The hyperfine ground state of an organic radical with 21 nuclei

A spin 1/2, S₁, has H = Σ A S₁·I (model values, MHz) with 1 × ¹⁴N (I = 1, A = 60), 2 × ¹³C (I = 1/2, A = 50), 3 × ²H (I = 1, A = 40), 1 × ¹H (I = 1/2, A = 24), 2 × ¹H (I = 1/2, A = 8), 6 × ¹H (I = 1/2, A = 5), 2 × ¹H (I = 1/2, A = 2) and 4 × ¹H (I = 1/2, A = −6). Bound the lowest energy E₀.

Bounds are rounded outwards (lower ones down, upper ones up), term by term in the sums for δ. Errors come from the printed bounds.

E₀ is at least the sum of the minima of H's parts, and for spins a ≤ b a dot product lies between −a(b+1) and ab. Nucleus by nucleus, E₀ ≥ −60×(1/2)×(1 + 1) − 2×50×(1/2)×(1/2 + 1) − 3×40×(1/2)×(1 + 1) − 24×(1/2)×(1/2 + 1) − 2×8×(1/2)×(1/2 + 1) − 6×5×(1/2)×(1/2 + 1) − 2×2×(1/2)×(1/2 + 1) − 4×6×(1/2)×(1/2) = −316.5.

Call the groups' total spins S₂ to S₉. A star of bonds has no sign problem, so by Perron–Frobenius the ground state has each at its largest size, K = 1 for S₂, 2×1/2 = 1 for S₃, 3×1 = 3 for S₄, 1/2 for S₅, 2×1/2 = 1 for S₆, 6×1/2 = 3 for S₇, 2×1/2 = 1 for S₈ and 4×1/2 = 2 for S₉. Lieb–Mattis gives its total spin, S = |1 + 1 + 3 + 1/2 + 1 + 3 + 1 − 2 − 1/2| = 8. The collinear state gives E₀ ≤ −(1/2)×(60×1 + 50×1 + 40×3 + 24×1/2 + 8×1 + 5×3 + 2×1 + 6×2) = −139.5, and group by group E₀ ≥ −60×(1/2)×(1 + 1) − 50×(1/2)×(1 + 1) − 40×(1/2)×(3 + 1) − 24×(1/2)×(1/2 + 1) − 8×(1/2)×(1 + 1) − 5×(1/2)×(3 + 1) − 2×(1/2)×(1 + 1) − 6×(1/2)×2 = −234.

Slice the couplings into nested layers, each with one coupling to a sum of spins S(…):
  10 S₁·S₂ ≥ −10×(1/2)×(1 + 1) = −10
  10 S₁·S(2,3) ≥ −10×(1/2)×(2 + 1) = −15
  16 S₁·S(2,3,4) ≥ −16×(1/2)×(5 + 1) = −48
  16 S₁·S(2,3,4,5) ≥ −16×(1/2)×(11/2 + 1) = −52
  3 S₁·S(2…6) ≥ −3×(1/2)×(13/2 + 1) = −11.25
  3 S₁·S(2…7) ≥ −3×(1/2)×(19/2 + 1) = −15.75
  2 S₁·S(2…8) ≥ −2×(1/2)×(21/2 + 1) = −11.5
  −6 S₁·S₉ ≥ −6×(1/2)×2 = −6
So E₀ ≥ −169.5.

The negative couplings give at least −6, and the positive ones can be treated better. For spin 1/2 and A > 0 the ground state has every group up and the central spin down, mixed with single flip-flops. Its energy is −ΣAK/2 − δ, where the secular equation reads δ = Σ A²K/(2ΣAK + 2δ − A). Here 2ΣAK = 534 and A²K = 60²×1 = 3600, 50²×1 = 2500, 40²×3 = 4800, 24²×1/2 = 288, 8²×1 = 64, 5²×3 = 75, 2²×1 = 4. The right side falls with δ, so upper and lower bounds alternate, starting from half the largest A:
  δ ≤ 30 gives δ ≥ 3600/534 + 2500/544 + 4800/554 + 288/570 + 64/586 + 75/589 + 4/592 ≥ 6.74 + 4.59 + 8.66 + 0.5 + 0.1 + 0.12 + 0.006 = 20.716
  δ ≥ 20.716 gives δ ≤ 3600/515.432 + 2500/525.432 + 4800/535.432 + 288/551.432 + 64/567.432 + 75/570.432 + 4/573.432 ≤ 6.99 + 4.76 + 8.97 + 0.53 + 0.12 + 0.14 + 0.007 = 21.517
  δ ≤ 21.517 gives δ ≥ 3600/517.034 + 2500/527.034 + 4800/537.034 + 288/553.034 + 64/569.034 + 75/572.034 + 4/575.034 ≥ 6.962 + 4.743 + 8.937 + 0.52 + 0.112 + 0.131 + 0.006 = 21.411
  δ ≥ 21.411 gives δ ≤ 3600/516.822 + 2500/526.822 + 4800/536.822 + 288/552.822 + 64/568.822 + 75/571.822 + 4/574.822 ≤ 6.966 + 4.746 + 8.942 + 0.521 + 0.113 + 0.132 + 0.007 = 21.427
So E₀ ≥ −6 − (534/4 + 21.427) = −160.927.

From above, couple spins of sizes a and b to c (a ⊗ b → c), step by step. In a coupled state Sᵢ acts as gᵢS(X) (projection theorem), with g = 1 at first. Joining X to Y adds the energy G times the product S(X)·S(Y), where G = Σ A gᵢgⱼ over the bonds between them:
  Align S(2,3,4,5) to 11/2: g = 1/11 for spin 1/2, 2/11 for spin 1 and 6/11 for spin 3.
  Align S(6,7) to 4: g = 1/4 for spin 1 and 3/4 for spin 3.
  S₁ with S(2,3,4,5), 1/2 ⊗ 11/2 → 5: product (30 − 0.75 − 35.75)/2 = −3.25, G = 60×(2/11) + 50×(2/11) + 40×(6/11) + 24×(1/11) = 44, energy −143; g scales by (0.75 − 3.25)/30 = −1/12 and 13/12.
  S(1…5) with S(6,7), 5 ⊗ 4 → 9: product (90 − 30 − 20)/2 = 20, G = 8×(−1/12)×(1/4) + 5×(−1/12)×(3/4) = −23/48, energy −115/12; g scales by (30 + 20)/90 = 5/9 and 4/9.
  S(1…7) with S₉, 9 ⊗ 2 → 7: product (56 − 90 − 6)/2 = −20, G = −6×(−5/108) = 5/18, energy −50/9; g scales by (90 − 20)/56 = 5/4 and −1/4.
  S(1…7,9) with S₈, 7 ⊗ 1 → 8: product (72 − 56 − 2)/2 = 7, G = 2×(−25/432) = −25/216, energy −175/216.
So E₀ ≤ −143 − 115/12 − 50/9 − 175/216 < −158.94, with S = 8.

Diagonalizing 793 states certifies −160.68 ≤ E₀ ≤ −160.67 MHz. Measured from the upper end, and relative to the 21.17 that it gains below the collinear state, the errors are 736% for nuclei, 346% for groups, 42% for layers, 1.2% for δ and 8.2% for the coupled state. At total Sᶻ = 8, ⟨Sᶻ⟩ ≈ −0.412 for S₁, 0.937 for S₂, 0.946 for S₃, 2.858 for S₄, 0.482 for S₅, 0.981 for S₆, 2.963 for S₇, 0.996 for S₈ and −1.752 for S₉, which add up to it apart from rounding.